Proving the ground-state spin of a triangle of two-orbital ions with four electrons as the crystal field varies

The cluster has six orbitals and four electrons, with model parameters in eV:
- ions A and C: orbitals a and b at ε = 0; U = 2.5, J = 0.5
- ion B: orbitals a and b at ε = 0; U = 2.5, J = 0.5
Each atom has Σ εᵢnᵢ + U Σ nᵢ↑nᵢ↓, plus Kanamori's (U − 5J/2)nᵢnⱼ − 2J Sᵢ·Sⱼ + J(c†ᵢ↑c†ᵢ↓cⱼ↓cⱼ↑ + h.c.) for each pair of its orbitals. The hopping −t Σσ (c†ᵢσ cⱼσ + h.c.) has t = 0.4 for A(a)–B(a), B(a)–C(a) and A(a)–C(a); t = 0.1 for A(b)–B(b), B(b)–C(b) and A(b)–C(b).

Let H(λ) be this Hamiltonian with λ eV added to the levels of A(b), B(b) and C(b). E(S) is the finite model's lowest energy with four electrons and total spin S. Which spin is lowest at each point of 0 ≤ λ ≤ 1.5?

Lower bounds are rounded down (after a tiny safety margin that can shift even round values), intervals where the spin is proved are rounded inwards, and those that contain a crossing outwards. Percentages come from the printed intervals.

Values on a grid prove nothing in between, but each E is a minimum of functions linear in λ, and so is concave. It therefore lies above the chord through any two lower bounds, between their points, and below the straight line ⟨H(λ)⟩ of any one trial state, whose slope is that state's occupation of the raised orbitals. The lower bounds below come from verified Cholesky factorizations (the numbers of multiplets are 105 for S = 0 and 105 for S = 1; 0.2 s in all), and the lines from the lowest state at each point, rounded upwards.

λ | E(0) ≥ | line above E(0) | E(1) ≥ | line above E(1) | other spins ≥
0 | −0.0408 | −0.0407 + 2.0051λ | 0.0678 | 0.0679 + 2.0069λ | 0.1999
0.5 | 0.9607 | −0.0397 + 2.0011λ | 0.9758 | 0.4723 + 1.0074λ | 1.2999
0.52 | 1.0007 | −0.0396 + 2.0009λ | 0.9960 | 0.4724 + 1.0072λ | 1.3199
0.54 | 1.0289 | 0.4834 + 1.0105λ | 1.0161 | 0.4725 + 1.007λ | 1.3399
0.6 | 1.0895 | 0.4839 + 1.0097λ | 1.0765 | 0.4728 + 1.0064λ | 1.3999
1 | 1.4925 | 0.4867 + 1.006λ | 1.4786 | 0.4746 + 1.0041λ | 1.7999
1.12 | 1.6132 | 0.4874 + 1.0053λ | 1.5990 | 0.4751 + 1.0036λ | 1.9199
1.5 | 1.9166 | 1.8468 + 0.0466λ | 1.6343 | 1.5829 + 0.0344λ | 2.2999

The lines above E(0) from λ = 0 and 0.5 meet at λ ≈ 0.250, at a height of 0.4606. The nearest rival chord, under E(1), is at 0.5218 there and clears both ends too, so S = 0 on that whole interval. Between λ = 0.5 and 0.52, the chord under E(1) minus the line −0.0397 + 2.0011λ above E(0) goes from 0.01495 to −0.004872, which gives S = 0 from 0.5 up to 0.515. Between λ = 0.52 and 0.5, the chord under E(0) minus the line 0.4724 + 1.0072λ above E(1) goes from 0.004556 to −0.0153, which gives S = 1 from 0.52 down to 0.51542. The points were chosen one at a time, each near the middle of a long stretch that was still open. Using every interval's chords and the lines from its two ends, they decide this much:

point added | proved | share of the range left open
0 and 1.5 | S = 0 on (0, 0.11); S = 1 on (1.28, 1.5) | 78%
0.5 | S = 0 on (0, 0.51); S = 1 on (1.2, 1.5) | 46%
1 | S = 0 on (0, 0.51); S = 1 on (0.77, 1.08) and (1.16, 1.5) | 23%
0.6 | S = 0 on (0, 0.515); S = 1 on (0.555, 1.088) and (1.154, 1.5) | 7.1%
1.12 | S = 0 on (0, 0.515); S = 1 on (0.555, 1.5) | 2.7%
0.54 | S = 0 on (0, 0.515); S = 1 on (0.522, 1.5) | 0.47%
0.52 | S = 0 on (0, 0.51508); S = 1 on (0.51542, 1.5) | 0.023%

The singlet and the triplet cross somewhere in 0.51508 ≤ λ ≤ 0.51542. At λ = 0.52 their lines' slopes are 2.0009 and 1.0072, so raising λ favours the triplet.